A Jastrow factor for the transverse-field Ising model on an open chain of six sites

Each site has a spin ½ with Pauli matrices X, Y, Z, and a string is a product of these. Enclose the lowest eigenvalue E₀ of
  (a) H = Z₁Z₂ + Z₂Z₃ + 2Z₃Z₄ + Z₄Z₅ + Z₅Z₆ − 2X₁ − 2X₂ − 2X₃ − 2X₄ − 2X₅ − 2X₆
  (b) H = 3Z₁Z₂ + 3Z₂Z₃ + 3Z₃Z₄ + 3Z₄Z₅ + 3Z₅Z₆ − X₁ − X₂ − X₃ − X₄ − X₅ − X₆

Bounds are rounded outwards (lower ones down, upper ones up). Percentages come from the rounded numbers as printed.

(a) Call a bond broken if its ZZ term is positive, and let ψ be the product of a factor x for each broken bond. No off-diagonal element of H is positive, so the least value of Hψ/ψ is a lower bound (Barta). Flipping a spin multiplies ψ by x for each of its bonds that breaks, and by 1/x for each that heals. Divide the size of each ZZ coupling into shares for its first and second site. Then Hψ/ψ is a sum over sites of a field term, the coefficient of X times those factors, and a bond term, the shares of the broken bonds minus those of the others. Each site can be minimized separately. Take
bond | x | shares of its two sites
1–2 | 3/4 | 1/2, 1/2
2–3 | 4/5 | 1/2, 1/2
3–4 | 2/3 | 1, 1
4–5 | 4/5 | 1/2, 1/2
5–6 | 3/4 | 1/2, 1/2
Each line names a site's bonds, and gives its field term plus its bond term for every pattern, in binary order with 1 for broken (00, 01, 10, 11 for two bonds):
  sites 1 (1–2) and 6 (5–6), x = (3/4), shares (1/2): −3/2 − 1/2, −8/3 + 1/2; least −13/6
  site 2 (1–2, 2–3), x = (3/4, 4/5), shares (1/2, 1/2): −6/5 − 1, −15/8, −32/15, −10/3 + 1; least −7/3
  site 3 (2–3, 3–4), x = (4/5, 2/3), shares (1/2, 1): −16/15 − 3/2, −12/5 + 1/2, −5/3 − 1/2, −15/4 + 3/2; least −77/30
  site 4 (3–4, 4–5), x = (2/3, 4/5), shares (1, 1/2): −16/15 − 3/2, −5/3 − 1/2, −12/5 + 1/2, −15/4 + 3/2; least −77/30
  site 5 (4–5, 5–6), x = (4/5, 3/4), shares (1/2, 1/2): −6/5 − 1, −32/15, −15/8, −10/3 + 1; least −7/3
So E₀ ≥ −13/6 − 7/3 − 77/30 − 77/30 − 7/3 − 13/6 = −212/15 ≥ −14.1334.

For an upper bound, start from the state with X₁ = X₂ = X₃ = X₄ = X₅ = X₆ = 1. With c = cos θ and s = sin θ, U = exp(iθG/2) has U†PU = cP + i·sPG if P anticommutes with G. Apply U in turn for
  G = Z₃Y₄, c₁ = 15/17, s₁ = −8/17
  G = Y₂Z₃, c₂ = 24/25, s₂ = −7/25
  G = Z₄Y₅, c₃ = 24/25, s₃ = −7/25
  G = Z₅Y₆, c₄ = 24/25, s₄ = −7/25
Only products of the fixed strings have nonzero means in the starting state, so ⟨Z₁Z₂⟩ = 0, ⟨Z₂Z₃⟩ = s₂ = −7/25, ⟨Z₃Z₄⟩ = s₁ = −8/17, ⟨Z₄Z₅⟩ = s₃ = −7/25, ⟨Z₅Z₆⟩ = s₄ = −7/25, ⟨X₁⟩ = 1, ⟨X₂⟩ = c₂ = 24/25, ⟨X₃⟩ = c₁c₂ = 72/85, ⟨X₄⟩ = c₁c₃ = 72/85, ⟨X₅⟩ = c₃c₄ = 576/625, ⟨X₆⟩ = c₄ = 24/25. This gives ⟨H⟩ = −7/25 + 2·(−8/17) − 7/25 − 7/25 − 2 − 2·(24/25) − 2·(72/85) − 2·(72/85) − 2·(576/625) − 2·(24/25) ≤ −12.8526.

Hence −14.1334 ≤ E₀ ≤ −12.8526, a gap of 10% of the trial energy's depth below the spectrum's mean (at 0). Numerically (uncertified) E₀ ≈ −13.0008, so the lower bound has 88% of the slack.

(b) Take
bond | x | shares of its two sites
1–2 | 1/4 | 7/4, 5/4
2–3 | 2/3 | 7/4, 5/4
3–4 | 1/4 | 3/2, 3/2
4–5 | 2/3 | 5/4, 7/4
5–6 | 1/4 | 5/4, 7/4
The site terms are
  sites 1 (1–2) and 6 (5–6), x = (1/4), shares (7/4): −1/4 − 7/4, −4 + 7/4; least −9/4
  site 2 (1–2, 2–3), x = (1/4, 2/3), shares (5/4, 7/4): −1/6 − 3, −3/8 + 1/2, −8/3 − 1/2, −6 + 3; least −19/6
  site 3 (2–3, 3–4), x = (2/3, 1/4), shares (5/4, 3/2): −1/6 − 11/4, −8/3 + 1/4, −3/8 − 1/4, −6 + 11/4; least −13/4
  site 4 (3–4, 4–5), x = (1/4, 2/3), shares (3/2, 5/4): −1/6 − 11/4, −3/8 − 1/4, −8/3 + 1/4, −6 + 11/4; least −13/4
  site 5 (4–5, 5–6), x = (2/3, 1/4), shares (7/4, 5/4): −1/6 − 3, −8/3 − 1/2, −3/8 + 1/2, −6 + 3; least −19/6
So E₀ ≥ −9/4 − 19/6 − 13/4 − 13/4 − 19/6 − 9/4 = −52/3 ≥ −17.3334.

For an upper bound, take these blocks side by side (unnormalized, with Z = 1 on ↑):
  |↑↑↑⟩ + 7|↑↓↑⟩ + |↑↓↓⟩ + |↓↓↑⟩ on sites 1, 2 and 3, with ⟨X₁⟩ = ⟨X₂⟩ = ⟨X₃⟩ = 7/26, ⟨Z₃⟩ = 25/26, ⟨Z₁Z₂⟩ = ⟨Z₂Z₃⟩ = −12/13
  |↑↑↓⟩ + |↓↑↑⟩ + 7|↓↑↓⟩ + |↓↓↓⟩ on sites 4, 5 and 6, with ⟨X₄⟩ = ⟨X₅⟩ = ⟨X₆⟩ = 7/26, ⟨Z₄⟩ = −25/26, ⟨Z₄Z₅⟩ = ⟨Z₅Z₆⟩ = −12/13
A term's mean is the product of its parts' means in the blocks. This gives ⟨H⟩ = 3·(−12/13) + 3·(−12/13) + 3·(25/26)·(−25/26) + 3·(−12/13) + 3·(−12/13) − 7/26 − 7/26 − 7/26 − 7/26 − 7/26 − 7/26 ≤ −15.4659.

Hence −17.3334 ≤ E₀ ≤ −15.4659, a gap of 12% of the trial energy's depth below the spectrum's mean (at 0). Numerically E₀ ≈ −15.6763, so the lower bound has 89% of the slack.